Γ₈⊗(e + t₂) Jahn–Teller model: which of two sectors lies lower

An electronic quartet is coupled to five degenerate vibrations aᵢ through Hermitian 4×4 matrices with ΓᵢΓₖ + ΓₖΓᵢ = 2δᵢₖ. Their number of quanta, N = Σaᵢ†aᵢ, has no cut-off, and in units of one quantum
H = N + 0.4ΣᵢΓᵢ(aᵢ + aᵢ†).
E₁ is the lowest energy among the states that H connects to a state with no quanta, and E₂ the same for a state of one quantum that ΣΓᵢaᵢ annihilates. Enclose E₂ − E₁.

Bounds are rounded outwards (lower ones down, upper ones up), and pivots are rounded down. Gaps come from the printed numbers.

First sector. With A = ΣΓᵢaᵢ, anticommutation gives AA† + A†A = 2N + 5. So repeated A† generates a chain from N = 0, along which A†A takes the values 0, 5, 2, 7, 4, …. In this chain d(n) = ⟨n|H|n⟩ and β(n) = ⟨n−1|H|n⟩², counting sites from 0.
d(2j) = 2j, β(2j) = 0.16(2j).
d(2j+1) = 2j + 1, β(2j+1) = 0.16(2j+5).
Thus d = 0, 1, 2, 3, 4, 5, 6, 7, … and β = 0, 0.8, 0.32, 1.12, 0.64, 1.44, 0.96, 1.76, ….

Second sector. The other chain is built likewise from N = 1, along which A†A takes the values 0, 7, 2, 9, 4, ….
d(2j) = 2j + 1, β(2j) = 0.16(2j).
d(2j+1) = 2j + 2, β(2j+1) = 0.16(2j+7).
Thus d = 1, 2, 3, 4, 5, 6, 7, 8, … and β = 0, 1.12, 0.32, 1.44, 0.64, 1.76, 0.96, 2.08, ….

In the first sector, ψ = (20, −13, 3, −1) has Σψ² = 579 and Σdψ² = 169 + 18 + 3 = 190, and the links subtract 2(260√0.8 + 39√0.32 + 3√1.12) ≥ 515.57, so ⟨H⟩ ≤ (190 − 515.57)/579 ≤ −0.562. For any weight q > 0, a link can lower the energy by at most qψ(n)² + (β/q)ψ(n−1)², by a completed square. So H ≥ diag R, with R(n) = d(n) − q(n) − β(n+1)/q(n+1) and q(0) = 0. In the second sector, q(2j) = 0.8(2j) and q(2j+1) = 0.32(2j+7) give
R(2j) = 2j + 1 − 0.8(2j) − 0.5 = 0.4j + 0.5,
R(2j+1) = 2j + 2 − 0.32(2j+7) − 0.2 = 1.36j − 0.44.
Beyond site 3, R(n) ≥ R(4) = 1.3 ≥ x = 0.287, so there the pivots of H − x, eliminated inwards by p(n) = d(n) − x − β(n+1)/p(n+1), are at least q(n). From q(4) = 3.2, rounding down:
p(3): 3.713 − 0.64/3.2 → 3.513
p(2): 2.713 − 1.44/3.513 → 2.303
p(1): 1.713 − 0.32/2.303 → 1.574
p(0): 0.713 − 1.12/1.574 → 0.001
All are positive, so E₂ ≥ 0.287 > −0.562 ≥ E₁.

Conversely, for E₂, ψ = (20, −13, 3, −1) has Σψ² = 579 and Σdψ² = 400 + 338 + 27 + 4 = 769, and the links subtract 2(260√1.12 + 39√0.32 + 3√1.44) ≥ 601.63, so ⟨H⟩ ≤ (769 − 601.63)/579 ≤ 0.29. For E₁, q(2j) = 0.8(2j) and q(2j+1) = 0.4(2j+5) give
R(2j) = 2j − 0.8(2j) − 0.4 = 0.4j − 0.4,
R(2j+1) = 2j + 1 − 0.4(2j+5) − 0.2 = 1.2j − 1.2.
Beyond site 3, R(n) ≥ R(4) = 0.4 ≥ x = −0.565, and from q(4) = 3.2:
p(3): 3.565 − 0.64/3.2 → 3.365
p(2): 2.565 − 1.12/3.365 → 2.232
p(1): 1.565 − 0.32/2.232 → 1.421
p(0): 0.565 − 0.8/1.421 → 0.002
Hence 0.849 ≤ E₂ − E₁ ≤ 0.29 + 0.565 = 0.855.

With more digits, and the two gaps' sum relative to the splitting of about 0.851:
last site kept | E₁ | E₂ | both gaps/splitting | decided | time
1 | [−0.580, −0.524] | [0.268, 0.330] | 0.14 | yes | 5 ms
2 | [−0.5647, −0.5582] | [0.2862, 0.2945] | 0.017 | yes | 5 ms
3 | [−0.56341, −0.56307] | [0.28798, 0.28839] | 8.8e-4 | yes | 6 ms
4 | [−0.563326, −0.563302] | [0.288088, 0.288122] | 6.8e-5 | yes | 6 ms
So 0.851390 ≤ E₂ − E₁ ≤ 0.851448 from the last row, against 1 without the coupling. The last row's upper states have ⟨N⟩ ≈ 0.319, against ⟨N⟩ ≈ 1.35 (uncertified).

With the couplings scaled by λ:
λ | E₂ − E₁
0.25 | [0.981, 0.982]
0.5 | [0.941, 0.942]
0.75 | [0.896, 0.897]
1 | [0.851, 0.852]
1.25 | [0.807, 0.808]
1.5 | [0.765, 0.766]
2 | [0.684, 0.685]